Which importance score picks the best cubic operators

Example 1: the anion HN₂O⁻ (SMILES [NH-]N=O), in 6-31G*

The anion HN₂O⁻ (SMILES [NH-]N=O, with its heavy atoms numbered from the left). Its nuclei are fixed at these points, in Å:
N1 −0.081 −1.113 0
N2 0.484 0.009 0
O −0.211 1.098 0
H −1.135 −1.055 0
We keep 18 electrons in 41 localized RHF/6-31G* orbitals, and freeze 6 core electrons. Filled in Hartree–Fock: 1 = sp(N1), 2 = σ(N1–N2), 3 = πz(N1–N2), 4 = σ(N1–H), 5 = sp(N2), 6 = σ(N2–O), 7 = s(O), 8 = pz(O), 9 = p(O). Empty: 10 = σ*(N1–N2), 11 = πz*(N1–N2–O), 12 = σ*(N1–H), 13 = σ*(N2–O). Outer (empty, and beyond the valence shells): 14–22 = s, px, py, pz, dxy, dyz, dz², dxz, dx²−y² on N1; 23–31 = s, px, py, pz, dxy, dyz, dz², dxz, dx²−y² on N2; 32–40 = s, px, py, pz, dxy, dyz, dz², dxz, dx²−y² on O; 41 = s on H.

H is the Hamiltonian in these orbitals, defined by its integrals rounded to doubles, and E₀ is its lowest singlet energy, in this finite basis and not the continuum. Energies are in millihartree, measured from the Hartree–Fock energy, rounded to −184.22530 hartree. Hartree–Fock means the solution that our iterations reach, which need not be the lowest. Bounds are proved, rounding errors included, and other numbers are only computed. The bounds are rounded outwards, and the windows between them come from the printed numbers. A solve can stop short of its optimum, usually by under 0.1 millihartree, so two solves of the same program can differ slightly.

A lower bound L comes from a semidefinite program that writes H − L as a sum of squares, plus terms that vanish at this electron number and spin. The P, Q and G conditions supply the squares O†O in which O is a sum of terms a_p a_q (P), of terms a†_p a†_q (Q), or of terms a†_p a_q and a constant (G). The T2′ condition supplies (C + u)†(C + u) + (C + v)(C + v)†, whose three-body parts cancel. Here C is a sum of cubic terms a†_p a_q a_r, and u and v are sums of single annihilators. We use the doublet part of T2′, in which C has spin ½ and is a sum of terms E_pq a_r, where E_pq = a†_p↑ a_q↑ + a†_p↓ a_q↓. The dual program minimizes the energy over one- and two-electron density matrices that give the vanishing terms a zero mean and no allowed square a negative one. No real state need have these relaxed density matrices. A square's mean is a quadratic form in its coefficients, so each condition says that this form's matrix has no negative eigenvalue. To write it, we normal-order the terms with respect to Hartree–Fock, and count distinct products of spin-orbital operators as orthonormal.

An upper bound comes from a trial state, for which we try two or more choices of orbitals and starting point, suggested by a rough solve with T2′, and keep the most promising. Apart from the bound, we compute the state's second-order perturbation correction, from a random sample of its terms if there are too many to sum.

A selected-CI trial state of about 2 million determinants in localized orbitals gives E₀ ≤ −520.4, and second-order perturbation theory would lower its energy by 18.5. P, Q and G give E₀ ≥ −715.2, so the window between the bounds is 194.8 wide.

The whole T2′ matrix has rows for 41³ = 68921 index triples pqr. It gives E₀ ≥ −546.2, a window of 25.8. We now start from no triples, and add them in batches. In each round every score below proposes the remaining triples that it ranks highest, we solve with each proposal, and we keep the one that gains most. The batches' sizes are drawn at random, first as 2% to 4% of all triples and then as 45% to 90% of those that we have, and rounded to one figure. We stop once we have 97% of the whole matrix's gain, or when the next batch, before rounding, would take us past 70% of its triples. The triples pqr and prq go together, with the larger of their scores. We work out the scores with energies in hartree, and add 10⁻⁷ d_p d_q d_r to break ties. Here d_p is how far the trial state's occupation of p lies from Hartree–Fock's, and Γ_ps,qr = Σ_στ ⟨a†_pσ a†_sτ a_rτ a_qσ⟩ is the two-electron density matrix.
- least change: the least of d_p, d_q and d_r.
- exchange: the exchange integral (pq|qp) times d_r.
- integrals: the sum of (pq|sr)² over s ≠ r.
- relaxed Γ: the sum of Γ_ps,qr² over s in the present relaxed density matrices, for p and s different from q and r.
- trial Γ: the sum of Γ_ps,qr² over s in the trial state, for p and s different from q and r.
- weighted eigenvectors: the triple's diagonal element in the whole T2′ matrix at the present relaxed density matrices, times its squared coefficient in the ten lowest eigenvectors, each weighted by the size of its eigenvalue, and averaged over pqr and prq.
- random: a random number.

In order of the orbitals, d = 0.032, 0.032, 0.076, 0.034, 0.037, 0.039, 0.021, 0.062, 0.031, 0.032, 0.106, 0.034, 0.042, 0.006, 0.004, 0.008, 0.009, 0.004, 0.004, 0.004, 0.004, 0.004, 0.006, 0.009, 0.003, 0.005, 0.004, 0.004, 0.003, 0.004, 0.004, 0.007, 0.012, 0.008, 0.012, 0.004, 0.004, 0.004, 0.004, 0.004, 0.004.

Before trying a change, we find the lowest and the fifth-lowest eigenvalue of the enlarged T2′ matrix at the present relaxed density matrices, in thousandths. A negative eigenvalue is a violation, and any above −0.05 is shown as 0. For each proposal we also give its two highest triples, and its commonest patterns. A pattern such as e†ff says that p is an empty valence orbital and q and r are filled, and o is outer.

Round 1, with a batch of at most 2000 triples.
score | highest triples | patterns | lowest eigenvalue | fifth
least change | (11,11,11) (3,11,11) | f†ff 31%, f†fe 30%, e†ff 15% | −20.4 | −14.4
exchange | (2,11,2) (6,11,6) | o†fo 26%, o†eo 13%, o†oo 11% | −13.5 | −7.1
integrals | (7,13,7) (7,8,7) | o†fo 19%, o†oo 17%, f†fo 14% | −12.4 | −7.9
relaxed Γ | (3,11,11) (11,3,3) | o†ff 30%, f†eo 25%, f†oo 18% | −15.9 | −12.1
trial Γ | (3,11,11) (11,3,3) | o†ff 28%, f†eo 26%, f†oo 19% | −14.4 | −10.9
weighted eigenvectors | (3,11,11) (11,3,3) | f†eo 27%, f†oo 19%, e†ff 12% | −27.3 | −21.7
random | (35,41,16) (28,30,4) | o†oo 31%, o†fo 21%, f†oo 11% | 0 | 0
Gains (here and below, from the unrounded bounds), largest first: weighted eigenvectors 38.2, relaxed Γ 36.5, trial Γ 31.6, integrals 17.9, least change 9.8, exchange 9.0, random 0.00.
The best proposal makes 1999 triples and gives E₀ ≥ −677.0, a window of 156.6.

Round 2, with a batch of at most 1000 triples.
score | highest triples | patterns | lowest eigenvalue | fifth
least change | (6,11,3) (6,11,8) | f†fe 39%, f†ff 34%, e†fe 17% | −4.5 | −3.5
exchange | (2,11,2) (6,11,6) | o†fo 51%, o†eo 24% | −5.2 | −3.0
integrals | (7,13,7) (7,8,7) | o†fo 26%, f†fo 20%, o†oo 19% | −6.5 | −3.0
relaxed Γ | (24,5,5) (35,8,7) | o†ff 52%, f†eo 21%, f†oo 12% | −6.1 | −3.9
trial Γ | (24,5,5) (35,8,7) | o†ff 45%, f†eo 17%, f†oo 15% | −5.8 | −3.4
weighted eigenvectors | (8,35,32) (9,33,32) | f†oo 32%, f†eo 32%, f†ff 10% | −12.5 | −6.8
random | (28,25,6) (27,14,2) | o†oo 34%, o†fo 22%, f†oo 10% | −1.1 | −0.8
Gains, largest first: relaxed Γ 31.8, trial Γ 29.4, weighted eigenvectors 19.7, integrals 18.0, exchange 12.3, least change 6.3, random 2.2.
The best proposal makes 2998 triples and gives E₀ ≥ −645.2, a window of 124.8.

Round 3, with a batch of at most 2000 triples.
score | highest triples | patterns | lowest eigenvalue | fifth
least change | (6,11,3) (6,11,8) | f†ff 27%, f†fe 24%, f†fo 12% | −7.8 | −4.7
exchange | (2,11,2) (6,11,6) | o†fo 28%, o†oo 17%, f†fo 15% | −6.2 | −3.8
integrals | (7,13,7) (7,8,7) | o†oo 25%, o†fo 24%, f†fo 17% | −6.8 | −4.0
relaxed Γ | (30,9,3) (33,8,8) | o†ff 38%, f†oo 35%, f†eo 12% | −4.4 | −3.3
trial Γ | (9,40,11) (4,15,11) | f†oo 38%, o†ff 22%, f†eo 19% | −3.4 | −2.6
weighted eigenvectors | (7,7,2) (9,9,7) | f†oo 38%, f†ff 12%, f†fe 11% | −12.0 | −7.3
random | (9,13,7) (12,20,9) | o†oo 32%, o†fo 23%, o†eo 10% | −1.7 | −1.2
Gains, largest first: integrals 27.5, relaxed Γ 25.6, exchange 23.4, weighted eigenvectors 22.6, trial Γ 19.1, least change 16.4, random 5.0.
The best proposal makes 4998 triples and gives E₀ ≥ −617.7, a window of 97.3.

Round 4, with a batch of at most 3000 triples.
score | highest triples | patterns | lowest eigenvalue | fifth
least change | (6,11,3) (6,11,8) | f†fo 18%, f†ff 17%, f†fe 15% | −5.6 | −3.6
exchange | (33,33,3) (34,34,3) | o†oo 22%, f†fo 21%, o†fo 14% | −3.2 | −2.0
integrals | (31,13,6) (32,13,6) | o†oo 23%, o†fo 16%, f†fo 13% | −4.4 | −3.2
relaxed Γ | (30,9,3) (39,9,3) | f†oo 43%, o†ff 34%, f†eo 14% | −3.3 | −2.7
trial Γ | (9,40,11) (4,15,11) | f†oo 41%, o†ff 22%, f†eo 18% | −2.9 | −2.3
weighted eigenvectors | (4,7,4) (7,7,4) | f†oo 41%, f†eo 12%, f†fo 10% | −8.4 | −6.4
random | (25,31,22) (31,23,14) | o†oo 32%, o†fo 21%, f†oo 10% | −1.4 | −1.0
Gains, largest first: relaxed Γ 26.3, trial Γ 24.3, integrals 22.5, weighted eigenvectors 21.5, exchange 19.4, least change 14.6, random 6.2.
The best proposal makes 7998 triples and gives E₀ ≥ −591.3, a window of 70.9.

Round 5, with a batch of at most 6000 triples.
score | highest triples | patterns | lowest eigenvalue | fifth
least change | (6,11,3) (6,11,8) | f†fo 19%, o†fo 15% | −5.6 | −3.6
exchange | (33,33,3) (34,34,3) | o†oo 18%, f†fo 18%, o†fo 18% | −4.9 | −3.5
integrals | (31,13,6) (32,13,6) | o†oo 23%, o†fo 18%, f†fo 11% | −5.4 | −4.2
relaxed Γ | (37,9,1) (39,9,1) | f†oo 36%, f†fo 13%, o†fe 12% | −5.3 | −4.2
trial Γ | (6,33,11) (7,38,35) | f†oo 37%, f†fo 16%, f†eo 10% | −4.3 | −3.1
weighted eigenvectors | (4,7,4) (7,7,4) | f†fo 27%, e†oo 17%, f†oo 12% | −7.8 | −6.3
random | (28,16,8) (13,23,10) | o†oo 36%, o†fo 22%, o†eo 10% | −3.6 | −1.3
Gains, largest first: integrals 28.9, exchange 26.2, relaxed Γ 25.1, weighted eigenvectors 25.0, trial Γ 23.1, least change 15.1, random 7.5.
The best proposal makes 13997 triples and gives E₀ ≥ −562.4, a window of 42.0.

Round 6, with a batch of at most 8000 triples.
score | highest triples | patterns | lowest eigenvalue | fifth
least change | (6,3,3) (6,5,3) | o†fo 19%, f†fo 17% | −1.9 | −1.6
exchange | (7,9,3) (9,7,3) | o†fo 32%, o†eo 14%, f†fo 14% | −2.0 | −1.6
integrals | (18,17,2) (7,39,32) | o†fo 24%, o†oo 23%, o†eo 14% | −2.0 | −1.5
relaxed Γ | (39,9,1) (37,9,1) | f†oo 44%, f†fo 13% | −2.4 | −1.9
trial Γ | (6,33,11) (6,38,35) | f†oo 41%, f†fo 15% | −2.0 | −1.5
weighted eigenvectors | (32,11,11) (1,19,8) | f†fo 25%, f†oo 20%, e†oo 13% | −3.3 | −2.8
random | (5,15,14) (12,38,37) | o†oo 35%, o†fo 23%, o†eo 10% | −0.8 | −0.6
Gains, largest first: relaxed Γ 10.0, trial Γ 9.7, weighted eigenvectors 9.4, exchange 9.2, integrals 8.4, least change 7.5, random 3.7.
The best proposal makes 21996 triples and gives E₀ ≥ −552.4, a window of 32.0.

Round 7, with a batch of at most 10000 triples.
score | highest triples | patterns | lowest eigenvalue | fifth
least change | (11,13,4) (4,11,6) | o†fo 27%, o†oo 22%, o†eo 13% | −0.7 | −0.6
exchange | (7,9,3) (4,35,4) | o†fo 42%, o†eo 18%, o†oo 12% | −0.8 | −0.7
integrals | (39,32,7) (14,27,1) | o†oo 31%, o†fo 29%, o†eo 18% | −0.9 | −0.7
relaxed Γ | (12,35,33) (29,13,4) | o†fo 36%, f†fo 15%, f†oo 12% | −1.0 | −0.8
trial Γ | (9,14,11) (12,35,33) | o†fo 36%, f†fo 15%, f†oo 12% | −0.8 | −0.7
weighted eigenvectors | (34,35,11) (36,11,11) | o†fo 32%, o†eo 20%, o†oo 18% | −1.2 | −1.0
random | (27,14,11) (18,13,11) | o†oo 43%, o†fo 26%, o†eo 11% | −0.4 | −0.4
Gains, largest first: weighted eigenvectors 4.2, relaxed Γ 4.2, exchange 4.1, integrals 4.1, trial Γ 4.0, least change 2.7, random 1.9.
The best proposal makes 31996 triples and gives E₀ ≥ −548.2, a window of 27.8.

So 46% of the triples gain 167.0 of the possible 169.0, or 99%.

Example 2: nitroxyl with its N–H bond stretched to 1.80 Å, in 6-31G*

The definitions and methods carry over from above, with every symbol now referring to this example.

Nitroxyl (HNO, SMILES N=O), with its N–H bond stretched from 1.06 to 1.80 Å. Its nuclei are fixed at these points, in Å:
N 0.196 0.532 0
O −0.005 −0.652 0
H −1.33 1.487 0
We keep 12 electrons in 28 localized RHF/6-31G* orbitals, and freeze 4 core electrons. Filled in Hartree–Fock: 1 = sp(N), 2 = σ(N–O), 3 = πz(N–O), 4 = σ(N–H), 5 = sp(O), 6 = p(O). Empty: 7 = σ*(N–O), 8 = πz*(N–O), 9 = σ*(N–H). Outer (empty, and beyond the valence shells): 10–18 = s, px, py, pz, dxy, dyz, dz², dxz, dx²−y² on N; 19–27 = s, px, py, pz, dxy, dyz, dz², dxz, dx²−y² on O; 28 = s on H.

Energies are in millihartree, measured from the Hartree–Fock energy, rounded to −129.67285 hartree.

A selected-CI trial state of about 2 million determinants in localized orbitals gives E₀ ≤ −418.9, and second-order perturbation theory would lower its energy by 2.1. P, Q and G give E₀ ≥ −538.2, so the window between the bounds is 119.3 wide.

The whole T2′ matrix has rows for 28³ = 21952 index triples pqr. It gives E₀ ≥ −425.6, a window of 6.7. We now start from no triples, and add them in batches.
- product: d_p d_q d_r.
- occupied indices: how many of p, q and r are occupied in Hartree–Fock.
- occupied annihilators: how many of q and r are occupied in Hartree–Fock.
- discrepancy: the sum over s of the squared difference between the present relaxed Γ_ps,qr and the trial state's.

In order of the orbitals, d = 0.052, 0.034, 0.103, 0.233, 0.026, 0.090, 0.037, 0.102, 0.300, 0.008, 0.008, 0.005, 0.004, 0.004, 0.004, 0.004, 0.004, 0.004, 0.007, 0.012, 0.006, 0.007, 0.004, 0.004, 0.004, 0.004, 0.004, 0.002.

Round 1, with a batch of at most 700 triples.
score | highest triples | patterns | lowest eigenvalue | fifth
least change | (9,9,9) (4,9,9) | f†fe 30%, f†ff 29%, e†fe 15% | −32.9 | −19.4
product | (9,9,9) (4,9,9) | f†fe 21%, f†ff 17%, e†fe 12% | −31.6 | −18.6
occupied indices | (4,4,4) (3,4,4) | f†ff 31%, f†fe 27%, f†fo 19% | −19.7 | −8.7
occupied annihilators | (9,4,4) (4,4,4) | o†ff 54%, f†ff 31%, e†ff 15% | −14.1 | −1.6
trial Γ | (4,9,9) (9,4,4) | o†ff 27%, f†eo 27%, f†oo 18% | −14.4 | −5.8
discrepancy | (6,6,4) (4,6,4) | o†ff 18%, f†ff 15%, f†fe 15% | −34.0 | −19.9
Gains (here and below, from the unrounded bounds), largest first: discrepancy 15.6, least change 9.9, trial Γ 9.1, product 6.7, occupied indices 4.0, occupied annihilators 2.3.
The best proposal makes 700 triples and gives E₀ ≥ −522.6, a window of 103.7.

Round 2, with a batch of at most 600 triples.
score | highest triples | patterns | lowest eigenvalue | fifth
least change | (3,9,9) (3,9,4) | f†fe 19%, f†ff 18%, e†fe 11% | −8.6 | −5.0
product | (3,9,9) (8,9,9) | f†fe 14%, e†fo 11%, o†fe 11% | −8.5 | −4.7
occupied indices | (3,4,4) (4,3,3) | f†fo 42%, f†ff 18%, f†fe 18% | −7.2 | −3.1
occupied annihilators | (3,4,4) (9,3,3) | o†ff 77%, f†ff 18% | −5.5 | −3.5
trial Γ | (20,6,6) (22,6,3) | f†eo 31%, o†ff 28%, f†oo 27% | −11.9 | −6.4
discrepancy | (3,9,9) (24,3,3) | o†ff 34%, f†oo 18%, f†eo 17% | −10.8 | −7.7
Gains, largest first: trial Γ 27.4, discrepancy 26.7, occupied annihilators 20.8, least change 10.4, product 8.8, occupied indices 7.8.
The best proposal makes 1299 triples and gives E₀ ≥ −495.2, a window of 76.3.

Round 3, with a batch of at most 700 triples.
score | highest triples | patterns | lowest eigenvalue | fifth
least change | (3,9,9) (3,9,4) | f†ff 15%, f†fe 15%, f†fo 15% | −8.2 | −4.8
product | (3,9,9) (8,9,9) | o†fe 13%, f†fe 13%, e†fo 12% | −8.0 | −4.5
occupied indices | (3,4,4) (4,3,3) | f†fo 53%, o†ff 16%, f†ff 15% | −8.0 | −2.8
occupied annihilators | (3,4,4) (9,3,3) | o†ff 56%, f†ff 15% | −7.0 | −3.0
trial Γ | (4,14,8) (19,5,1) | f†oo 32%, o†ff 23%, f†eo 20% | −5.1 | −2.3
discrepancy | (9,2,2) (2,9,9) | o†ff 25%, f†oo 18%, o†fe 15% | −8.1 | −4.6
Gains, largest first: discrepancy 21.0, occupied annihilators 17.7, least change 13.6, product 12.8, trial Γ 12.6, occupied indices 11.2.
The best proposal makes 1998 triples and gives E₀ ≥ −474.2, a window of 55.3.

Round 4, with a batch of at most 2000 triples.
score | highest triples | patterns | lowest eigenvalue | fifth
least change | (3,4,4) (4,3,3) | f†fo 17%, o†fo 15% | −5.8 | −3.5
product | (3,4,4) (7,9,9) | f†fo 24%, e†fo 18%, o†fe 15% | −6.4 | −4.5
occupied indices | (3,4,4) (4,3,3) | f†fo 61%, o†ff 11% | −6.0 | −3.4
occupied annihilators | (3,4,4) (4,3,3) | f†fo 37%, e†fo 22%, o†fe 19% | −5.9 | −3.7
trial Γ | (4,14,8) (19,5,1) | f†oo 40%, f†eo 14%, f†fo 13% | −6.9 | −4.7
discrepancy | (17,9,3) (23,3,3) | f†oo 30%, f†fo 15%, o†fe 11% | −7.9 | −5.2
Gains, largest first: discrepancy 26.4, trial Γ 22.8, occupied annihilators 22.7, product 22.0, occupied indices 17.8, least change 15.9.
The best proposal makes 3998 triples and gives E₀ ≥ −447.8, a window of 28.9.

Round 5, with a batch of at most 3000 triples.
score | highest triples | patterns | lowest eigenvalue | fifth
least change | (3,9,7) (8,9,7) | o†fo 24%, o†oo 17%, o†eo 13% | −2.6 | −1.9
product | (2,4,4) (3,9,7) | f†fo 25%, e†fo 17%, o†eo 12% | −2.4 | −1.5
occupied indices | (2,4,4) (2,4,3) | f†fo 31%, o†fo 23%, e†fo 18% | −2.2 | −1.4
occupied annihilators | (2,4,4) (2,4,3) | o†fo 38%, f†fo 30%, e†fo 19% | −2.0 | −1.6
trial Γ | (4,14,8) (8,21,3) | f†oo 28%, o†fo 19%, f†fo 16% | −2.8 | −1.7
discrepancy | (9,26,26) (26,9,6) | f†oo 18%, o†fo 18%, f†fo 14% | −3.7 | −2.3
Gains, largest first: discrepancy 16.2, trial Γ 11.5, occupied annihilators 10.8, occupied indices 10.1, product 9.8, least change 9.1.
The best proposal makes 6998 triples and gives E₀ ≥ −431.6, a window of 12.7.

Round 6, with a batch of at most 4000 triples.
score | highest triples | patterns | lowest eigenvalue | fifth
least change | (5,8,1) (3,20,1) | o†oo 33%, o†fo 28%, o†eo 16% | −0.8 | −0.5
product | (23,9,9) (25,9,9) | o†fo 33%, o†eo 26%, f†fo 12% | −0.9 | −0.5
occupied indices | (4,26,4) (3,10,4) | o†fo 65%, f†fo 12%, f†oo 12% | −0.9 | −0.5
occupied annihilators | (4,26,4) (9,19,3) | o†fo 80%, f†fo 12% | −0.9 | −0.6
trial Γ | (1,21,8) (1,16,3) | o†fo 38%, f†oo 14%, o†eo 13% | −0.7 | −0.5
discrepancy | (20,19,3) (11,10,3) | o†fo 43%, o†oo 15%, o†eo 12% | −1.1 | −0.8
Gains, largest first: discrepancy 4.6, trial Γ 3.8, occupied annihilators 3.2, product 3.0, least change 2.8, occupied indices 2.8.
The best proposal makes 10998 triples and gives E₀ ≥ −427.0, a window of 8.1.

So 50% of the triples gain 111.2 of the possible 112.6, or 99%.

Example 3: nitrosamine with its H4–N1–N2–O dihedral at 180°, in 6-31G

The definitions and methods carry over from above, with every symbol now referring to this example.

Nitrosamine (H₂N₂O, SMILES NN=O, with its heavy atoms numbered from the left), turned about its N1–N2 bond so that the dihedral H4–N1–N2–O is 180° (from 0°). Its nuclei are fixed at these points, in Å:
N1 0.289 0.43 −0.881
N2 0.39 −0.179 0.271
O −0.652 −0.386 0.866
H4 1.104 0.649 −1.457
H5 −0.633 0.684 −1.198
We keep 18 electrons in 28 localized RHF/6-31G orbitals, and freeze 6 core electrons. Filled in Hartree–Fock: 1 = p(N1), 2 = σ(N1–N2), 3 = σ(N1–H4), 4 = σ(N1–H5), 5 = sp(N2), 6 = σ(N2–O), 7 = π(N2–O), 8 = s(O), 9 = p(O). Empty: 10 = σ*(N1–N2), 11 = π*(N1–N2–O), 12 = σ*(N1–H4), 13 = σ*(N1–H5), 14 = σ*(N2–O). Outer (empty, and beyond the valence shells): 15–18 = s, px, py, pz on N1; 19–22 = s, px, py, pz on N2; 23–26 = s, px, py, pz on O; 27 = s on H4; 28 = s on H5.

Energies are in millihartree, measured from the Hartree–Fock energy, rounded to −184.72966 hartree.

A selected-CI trial state of about 1 million determinants in localized orbitals gives E₀ ≤ −367.6, and second-order perturbation theory would lower its energy by 7.1. P, Q and G give E₀ ≥ −484.0, so the window between the bounds is 116.4 wide.

The whole T2′ matrix has rows for 28³ = 21952 index triples pqr. It gives E₀ ≥ −378.5, a window of 10.9. We now start from no triples, and add them in batches.
- median change: the median of d_p, d_q and d_r.
- product: d_p d_q d_r.
- occupied indices: how many of p, q and r are occupied in Hartree–Fock.
- discrepancy: the sum over s of the squared difference between the present relaxed Γ_ps,qr and the trial state's.
- eigenvectors: the squared coefficient of the triple in the ten lowest eigenvectors of the whole T2′ matrix at the present relaxed density matrices, each weighted by the size of its eigenvalue, and averaged over pqr and prq.

In order of the orbitals, d = 0.048, 0.030, 0.026, 0.025, 0.031, 0.030, 0.081, 0.017, 0.027, 0.037, 0.109, 0.022, 0.025, 0.035, 0.003, 0.003, 0.011, 0.005, 0.006, 0.008, 0.005, 0.004, 0.008, 0.008, 0.010, 0.011, 0.002, 0.003.

Round 1, with a batch of at most 500 triples.
score | highest triples | patterns | lowest eigenvalue | fifth
least change | (11,11,11) (7,11,11) | f†fe 30%, f†ff 23%, e†fe 18% | −9.1 | −6.4
median change | (11,11,11) (7,11,11) | f†fe 19%, f†ff 18%, e†fe 10% | −8.3 | −5.4
product | (11,11,11) (7,11,11) | f†fe 27%, e†fe 21%, e†ff 13% | −7.6 | −4.5
occupied indices | (7,7,7) (1,7,7) | f†ff 100% | −2.6 | −0.9
trial Γ | (11,7,7) (7,11,11) | f†eo 24%, e†ff 22%, o†ff 21% | −10.5 | −2.7
discrepancy | (5,9,5) (1,9,1) | f†fe 30%, f†ff 29%, e†ff 25% | −11.1 | −4.4
eigenvectors | (7,11,11) (11,11,7) | f†ff 35%, f†fe 25%, e†fe 17% | −11.0 | −8.2
Gains (here and below, from the unrounded bounds), largest first: eigenvectors 6.2, trial Γ 4.5, discrepancy 3.4, least change 2.6, median change 1.4, product 1.1, occupied indices 0.07.
The best proposal makes 499 triples and gives E₀ ≥ −477.7, a window of 110.1.

Round 2, with a batch of at most 300 triples.
score | highest triples | patterns | lowest eigenvalue | fifth
least change | (10,11,11) (7,10,7) | f†fe 30%, f†ff 20%, e†ff 19% | −4.3 | −3.1
median change | (10,11,11) (14,11,11) | f†fe 12%, e†ff 11%, f†ff 10% | −5.7 | −2.8
product | (10,11,11) (14,11,11) | e†fe 23%, f†fe 21%, e†ff 16% | −5.0 | −2.9
occupied indices | (5,7,7) (6,7,7) | f†ff 100% | −2.8 | −1.6
trial Γ | (11,8,7) (12,3,1) | f†eo 27%, o†ff 25%, e†ff 20% | −8.1 | −6.0
discrepancy | (7,9,7) (8,9,8) | e†ff 37%, f†fe 31%, f†ff 14% | −8.9 | −3.5
eigenvectors | (14,11,11) (10,11,11) | f†fe 28%, f†ff 26%, e†fe 18% | −7.3 | −4.2
Gains, largest first: trial Γ 11.5, discrepancy 6.1, eigenvectors 6.1, median change 4.0, least change 3.1, product 3.1, occupied indices 1.6.
The best proposal makes 799 triples and gives E₀ ≥ −466.3, a window of 98.7.

Round 3, with a batch of at most 600 triples.
score | highest triples | patterns | lowest eigenvalue | fifth
least change | (10,11,11) (7,10,7) | f†fe 33%, f†ff 32%, e†ff 15% | −4.8 | −3.7
median change | (10,11,11) (14,11,11) | f†fo 19%, f†fe 11%, e†fe 10% | −5.5 | −3.9
product | (10,11,11) (14,11,11) | e†fe 24%, f†fe 23%, f†ff 16% | −6.0 | −3.4
occupied indices | (5,7,7) (6,7,7) | f†ff 92% | −4.3 | −2.8
trial Γ | (7,21,10) (9,24,23) | f†eo 26%, o†ff 23%, e†ff 17% | −7.2 | −5.7
discrepancy | (7,9,7) (8,9,8) | e†ff 28%, f†fe 17%, o†ff 16% | −9.1 | −5.3
eigenvectors | (8,8,4) (8,8,7) | f†fe 27%, f†ff 21%, e†fe 16% | −6.2 | −5.0
Gains, largest first: trial Γ 21.8, discrepancy 15.2, eigenvectors 11.5, median change 8.1, least change 6.2, occupied indices 5.4, product 4.9.
The best proposal makes 1399 triples and gives E₀ ≥ −444.4, a window of 76.8.

Round 4, with a batch of at most 1000 triples.
score | highest triples | patterns | lowest eigenvalue | fifth
least change | (10,11,11) (7,10,7) | f†ff 35%, f†fe 32%, e†fe 16% | −4.7 | −3.3
median change | (10,11,11) (14,11,11) | f†fe 13%, e†eo 12%, e†fe 12% | −4.5 | −3.2
product | (10,11,11) (14,11,11) | f†fe 25%, f†ff 21%, e†fe 17% | −5.1 | −3.9
occupied indices | (5,7,7) (6,7,7) | f†ff 55%, f†fe 30%, e†ff 10% | −4.8 | −3.0
trial Γ | (4,15,11) (2,10,3) | f†eo 27%, o†ff 22%, f†oo 14% | −5.3 | −3.8
discrepancy | (7,9,7) (8,9,8) | o†ff 25%, f†fe 17%, e†ff 16% | −6.3 | −4.6
eigenvectors | (8,11,7) (14,11,11) | f†fe 23%, f†ff 22%, e†fe 11% | −7.1 | −5.0
Gains, largest first: trial Γ 21.6, discrepancy 19.5, eigenvectors 16.4, median change 10.4, occupied indices 9.0, product 8.9, least change 8.4.
The best proposal makes 2399 triples and gives E₀ ≥ −422.9, a window of 55.3.

Round 5, with a batch of at most 1000 triples.
score | highest triples | patterns | lowest eigenvalue | fifth
least change | (10,11,11) (7,10,7) | f†fe 36%, f†ff 35%, e†fe 17% | −3.8 | −2.9
median change | (10,11,11) (14,11,11) | e†eo 15%, f†fe 13%, e†fe 13% | −3.7 | −2.6
product | (10,11,11) (14,11,11) | f†fe 28%, f†ff 23%, e†fe 17% | −4.2 | −3.2
occupied indices | (6,7,7) (2,7,7) | f†ff 55%, f†fe 34% | −4.6 | −2.8
trial Γ | (22,9,1) (1,18,4) | f†eo 23%, f†oo 23%, o†ff 20% | −3.3 | −1.8
discrepancy | (7,9,7) (8,9,8) | o†ff 27%, f†fe 19%, f†fo 15% | −4.1 | −2.9
eigenvectors | (8,11,7) (8,8,4) | f†fe 21%, f†ff 20%, o†fo 13% | −7.0 | −4.6
Gains, largest first: eigenvectors 14.6, discrepancy 11.1, trial Γ 10.6, median change 7.7, product 7.3, occupied indices 7.2, least change 6.6.
The best proposal makes 3398 triples and gives E₀ ≥ −408.2, a window of 40.6.

Round 6, with a batch of at most 2000 triples.
score | highest triples | patterns | lowest eigenvalue | fifth
least change | (7,10,10) (10,14,11) | f†fe 21%, f†ff 18%, f†fo 12% | −2.6 | −1.5
median change | (4,11,11) (11,24,11) | f†fo 19%, o†fe 15%, e†fo 13% | −2.3 | −1.7
product | (4,11,11) (13,11,7) | f†fe 19%, f†ff 15%, f†fo 11% | −2.9 | −1.9
occupied indices | (6,7,7) (3,7,7) | f†fo 44%, f†fe 21%, f†ff 18% | −2.2 | −1.3
trial Γ | (22,9,1) (1,18,4) | f†oo 22%, f†eo 22%, o†ff 20% | −2.8 | −2.1
discrepancy | (3,13,3) (8,13,8) | o†ff 26%, f†oo 24%, f†eo 16% | −3.0 | −2.0
eigenvectors | (21,21,17) (23,23,7) | o†fo 27%, e†fo 13%, f†fo 12% | −2.9 | −2.5
Gains, largest first: trial Γ 14.2, eigenvectors 12.4, discrepancy 12.1, median change 8.5, product 8.1, occupied indices 6.6, least change 6.5.
The best proposal makes 5397 triples and gives E₀ ≥ −394.0, a window of 26.4.

Round 7, with a batch of at most 3000 triples.
score | highest triples | patterns | lowest eigenvalue | fifth
least change | (10,14,11) (14,11,10) | f†fo 17%, f†fe 12%, f†ff 11% | −1.9 | −1.4
median change | (11,24,11) (24,11,11) | f†fo 31%, o†fe 14%, e†fo 13% | −2.1 | −1.5
product | (13,11,7) (12,11,7) | f†fo 20%, o†fe 13%, e†fo 13% | −2.2 | −1.5
occupied indices | (3,7,7) (4,7,7) | f†fo 65%, f†fe 12%, f†ff 11% | −1.4 | −1.1
trial Γ | (6,21,16) (2,17,4) | f†oo 21%, f†fo 18%, o†fe 12% | −1.7 | −1.4
discrepancy | (3,13,3) (8,13,8) | f†fo 27%, f†oo 21% | −2.0 | −1.7
eigenvectors | (23,23,9) (3,13,4) | o†fo 29%, f†fo 13%, e†fo 10% | −2.7 | −2.4
Gains, largest first: eigenvectors 10.8, discrepancy 8.2, trial Γ 6.9, median change 6.3, product 5.5, least change 4.8, occupied indices 4.2.
The best proposal makes 8396 triples and gives E₀ ≥ −383.2, a window of 15.6.

So 38% of the triples gain 100.8 of the possible 105.5, or 96%.